Bound states of a network with seven attractive vertices and one lead

The wires are AB, BC, BD, DH, EF, GH of length 1; CE, EH, FG of length 2. A half-infinite lead starts at F. A continuous ψ has the energy ∫ψ′² + Σαψ(vertex)², with α = −2 at A, B, C, D, E, G and H; α = 0 at F. Count the levels λ = −κ² below the continuum, and bound them.

Bounds on λ and κ are rounded outwards (lower ones down, upper ones up), and for the supersolution κ coth κℓ is rounded down and κ/sinh κℓ up. Percentages and factors come from the printed bounds, and are rounded up.

For given vertex values, named after the vertices, the least energy is approached with ψ linear on the wires and nearly constant on the leads:

−A² + B² − C²/2 + 3F²/2 − G²/2 + H²/2 − 2AB − 2BC − 2BD − CE − 2DH − 2EF − EH − FG − 2GH
= −(A + B)² + 2(B − C/2 − D/2)² − (C + D/2 + E/2)² − (1/4)(D − E + 4H)² + (1/2)(E − 2F − 3H)² − (1/2)(F + G + 6H)² + 18(H + G/9)² − (2/9)G².

With five negative squares, there are exactly five negative levels.

Cutting every wire at its midpoint lowers all levels, and forcing ψ = 0 at a vertex's neighbours raises the lowest. Either way, each attractive vertex is left at the centre of a star, whose κ solves one equation.

vertex | cut star | pinned star
A | κ[tanh(κ/2)] = 2, κ ≤ 2.4 | κ[coth(κ)] = 2, κ ≥ 1.91
B | κ[3 tanh(κ/2)] = 2, κ ≤ 1.223 | unbound: Σ1/ℓ = 3 ≥ 2
C, G | κ[tanh(κ/2) + tanh(κ)] = 2, κ ≤ 1.362 | κ[coth(κ) + coth(2κ)] = 2, κ ≥ 0.742
D | κ[2 tanh(κ/2)] = 2, κ ≤ 1.544 | unbound: Σ1/ℓ = 2 ≥ 2
E | κ[tanh(κ/2) + 2 tanh(κ)] = 2, κ ≤ 1.005 | unbound: Σ1/ℓ = 2 ≥ 2
H | κ[2 tanh(κ/2) + tanh(κ)] = 2, κ ≤ 1.107 | unbound: Σ1/ℓ = 5/2 ≥ 2

So −5.76 ≤ λ₁ ≤ −3.64.

For given vertex values, the least energy plus κ²∫ψ² is a quadratic form. Its matrix Q has the diagonal α + κ×(leads) + Σκ coth κℓ and the off-diagonals −κ/sinh κℓ. At κ = 2.01, (κ coth κℓ, κ/sinh κℓ) is (2.083, 0.549) for ℓ = 1; (2.011, 0.073) for ℓ = 2. Rounded down and applied to (20, 3, 1, 2, 1, 1, 1, 1), Q gives

A: 0.083×20 − 0.549×3 = 0.013
B: 4.249×3 − 0.549×(20 + 1 + 2) = 0.12
C: 2.094×1 − 0.549×3 − 0.073×1 = 0.374
D: 2.166×2 − 0.549×(3 + 1) = 2.136
E: 4.105×1 − 0.073×(1 + 1) − 0.549×1 = 3.41
F: 6.104×1 − 0.549×1 − 0.073×1 = 5.482
G: 2.094×1 − 0.073×1 − 0.549×1 = 1.472
H: 4.177×1 − 0.549×(2 + 1) − 0.073×1 = 2.457

Such a positive vector with no negative row (a supersolution) makes Q positive semidefinite, so λ₁ ≥ −4.0401. In general Q has one negative pivot for each level below −κ². Take the pivots from A to H.

At κ = 2.003 they are 0.077, 0.310, 1.10, 0.310, 4.07, 6.01, 2.08, 3.03, and at 2.002 the negative one is D's −0.56, so −4.0121 ≤ λ₁ ≤ −4.0080.
At κ = 1.199 they are −0.561, 3.44, 0.474, 0.623, 1.76, 3.50, 0.644, 0.0080, and at 1.198 the negative ones are A's −0.56 and H's −0.0027, so −1.4377 ≤ λ₂ ≤ −1.4352.
At κ = 0.982 they are −0.697, 2.96, 0.076, −0.446, 2.18, 2.97, 0.297, 0.0070, and at 0.981 the negative ones are A's −0.70, D's −0.47 and H's −0.044, so −0.9644 ≤ λ₃ ≤ −0.9623.
At κ = 0.701 they are −0.841, 2.49, −0.392, 0.274, 0.710, 1.45, −0.143, 0.015, and at 0.7 the negative ones are A's −0.84, C's −0.39, G's −0.14 and H's −0.12, so −0.4915 ≤ λ₄ ≤ −0.4900.
At κ = 0.228 they are −0.983, 2.05, −0.928, −0.197, 0.653, 0.274, −1.30, 0.016, and at 0.227 the negative ones are A's −0.98, C's −0.93, D's −0.20, G's −1.3 and H's −0.026, so −0.05199 ≤ λ₅ ≤ −0.05152.

Against those upper bounds, κ² of the deepest cut stars overstates the binding energies by at most 44%, 67%, 93%, a factor of 3.8 and a factor of 30, and the supersolution, with κ set just above the numerical ground state's, overstates the first by at most 0.81%.

With R the inverse of the zero-energy form's matrix, changing one α by −1/Rᵥᵥ makes that form singular, and a level passes through zero.

vertex | α | Rᵥᵥ | the count becomes
A | −2 | −1 | 4 for α ≥ −1
B | −2 | 0 | 5 for every α
C | −2 | −4 | 4 for α ≥ −7/4
D | −2 | −2 | 4 for α ≥ −3/2
E | −2 | −6 | 4 for α ≥ −11/6 ≈ −1.83
F | 0 | −1/2 | 4 for α ≥ 2
G | −2 | −9/2 | 4 for α ≥ −16/9 ≈ −1.78
H | −2 | 0 | 5 for every α